Periodic minorants for the fluxonium potential 0.25φ² − cos φ + 0.5 cos 2φ

A Josephson junction shunted by an inductor, at zero flux, has H = 4n² + V in units of its charging energy, with V = 0.25φ² − cos φ + 0.5 cos 2φ. Here n = −i d/dφ, and φ runs over the whole line. Bound the two lowest levels, E₀ and E₁.

Bounds, including those on π² and E₁ − E₀, are rounded outwards (lower ones down, upper ones up). Gaps come from the printed numbers.

Replacing the cosines by −1.5 leaves an oscillator of frequency 2, so E₀ ≥ −0.50 and E₁ ≥ 1.50. To do better, take a whole number M, put z = cos(φ/M), and keep the first J of the positive terms in φ² = M²[2(1 − z) + (1/3)(1 − z)² + (4/45)(1 − z)³ + …], for |φ| ≤ πM. Neumann cuts at ±πM only lower the levels, so in each parity the lesser of the inner level and the least V outside is a lower bound. With M = 2, V > 8.3 outside, as π² > 9.8, and J = 1 gives V ≥ 4z⁴ − 6z² − 2z + 3.5 inside. The inner problem's lowest even and odd states ψ have the sign of a factor G, so μₜ = ∫zᵗGψ dφ are moments of a positive measure (Handy and Bessis). Write (H − E)Gh(z) = GR, with primes for d/dz. Then ∫GRψ dφ = 0 is their recursion.
For E₀, with G = 1 and μ₀ = 1:
  R = (z² − 1)h″ + zh′ + (4z⁴ − 6z² − 2z + 3.5 − E)h
  4μₜ₊₄ − 6μₜ₊₂ − 2μₜ₊₁ + [0.5(2t² + 7) − E]μₜ − t(t − 1)μₜ₋₂ = 0
  μ₄ = −0.875 + 0.25E + 0.5μ₁ + 1.5μ₂
  μ₅ = −1.125μ₁ + 0.25Eμ₁ + 0.5μ₂ + 1.5μ₃
  μ₆ = (−13 + 6E + 12μ₁ + 6μ₂ + 4Eμ₂ + 8μ₃)/16
At E = 0.543,
  h = −z⁶ − z⁵ + 0.6z⁴ + 3.1z³ + 6z² + 6.73z + 4.16
  h′ = −6z⁵ − 5z⁴ + 2.4z³ + 9.3z² + 12z + 6.73
  h″ = −30z⁴ − 20z³ + 7.2z² + 18.6z + 12
  R = −4z¹⁰ − 4z⁹ + 8.4z⁸ + 20.4z⁷ − 16.557z⁶ − 20.837z⁵ + 15.8142z⁴ + 4.6867z³ − 3.878z² − 0.28939z + 0.30112
R is positive for −1 < z < 1, with minimum 0.011 at z ≈ 0.853. As h > 0 too, the local energy E + R/h exceeds E, and E₀ > 0.543 (Barta).
For E₁, with G = sin(φ/4) and μ₀ = 1:
  R = (z² − 1)h″ + (2z + 1)h′ + (4z⁴ − 6z² − 2z + 3.75 − E)h
  4μₜ₊₄ − 6μₜ₊₂ − 2μₜ₊₁ + [0.25(4t² + 4t + 15) − E]μₜ + tμₜ₋₁ − t(t − 1)μₜ₋₂ = 0
  μ₄ = (−15 + 4E + 8μ₁ + 24μ₂)/16
  μ₅ = (−4 − 23μ₁ + 4Eμ₁ + 8μ₂ + 24μ₃)/16
  μ₆ = (−29 + 12E + 8μ₁ − 6μ₂ + 8Eμ₂ + 16μ₃)/32
At E = 2.67,
  h = z⁴ + 200z³ + 430z² + 450z + 420
  h′ = 4z³ + 600z² + 860z + 450
  h″ = 12z² + 1200z + 860
  R = 4z⁸ + 800z⁷ + 1714z⁶ + 598z⁵ − 1278.92z⁴ − 940z³ + 212.4z² + 206z + 43.6
R is positive for −1 < z < 1, with minimum 15 at z ≈ −0.258. Also h > 0, so E₁ > 2.67.

The table has the best bounds found for other M and J too, each with an exactly checked h. Diagonalization guides the choice of M, E and the highest moment, and the times leave out the lower orders run first. The gap is from E₀'s lower bound to its best upper bound, which is given below, relative to E₁ − E₀ ≈ 2.61.

M | J | highest moment in either parity | E₀ ≥ | E₁ ≥ | gap | seconds
2 | 1 | 16 | 0.550 | 2.82 | 0.016 | 0.2
2 | 2 | 16 | 0.5817 | 3.08 | 0.0035 | 0.3
3 | 1 | 20 | 0.573 | 3.09 | 0.0069 | 0.4
3 | 3 | 24 | 0.59054 | 3.2004 | 1.4×10⁻⁴ | 0.6
4 | 4 | 32 | 0.590884 | 3.20504 | 5.0×10⁻⁶ | 1
5 | 8 | 48 | 0.59089680 | 3.20525959 | 1.3×10⁻⁷ | 4

For M = 3 and J = 3 the potential is 16z⁶ − 24z⁴ − 4.2z³ + 10.35z² − 3.6z + 4.95. Moments up to z⁸, z¹², z¹⁶, z²⁰ and z²⁴ give E₀ ≥ 0.24, 0.48, 0.5888, 0.59045 and 0.59054.

From above, a Gaussian of variance v, and φ times it, have the energies
  1/v + 0.25v − exp(−0.5v) + 0.5 exp(−2v)
  3/v + 0.75v − (1 − v) exp(−0.5v) + 0.5(1 − 4v) exp(−2v)

oscillator states of each parity | v | E₀ ≤ | E₁ ≤
1 | 1.4 | 0.5982 | 3.252
4 | 1 | 0.59104 | 3.2089
12 | 1 | 0.59089714 | 3.20525971
45 | 0.8 | 0.59089714 | 3.20525971

So the best bounds put the transition energy E₁ − E₀ in [2.61436245, 2.61436291].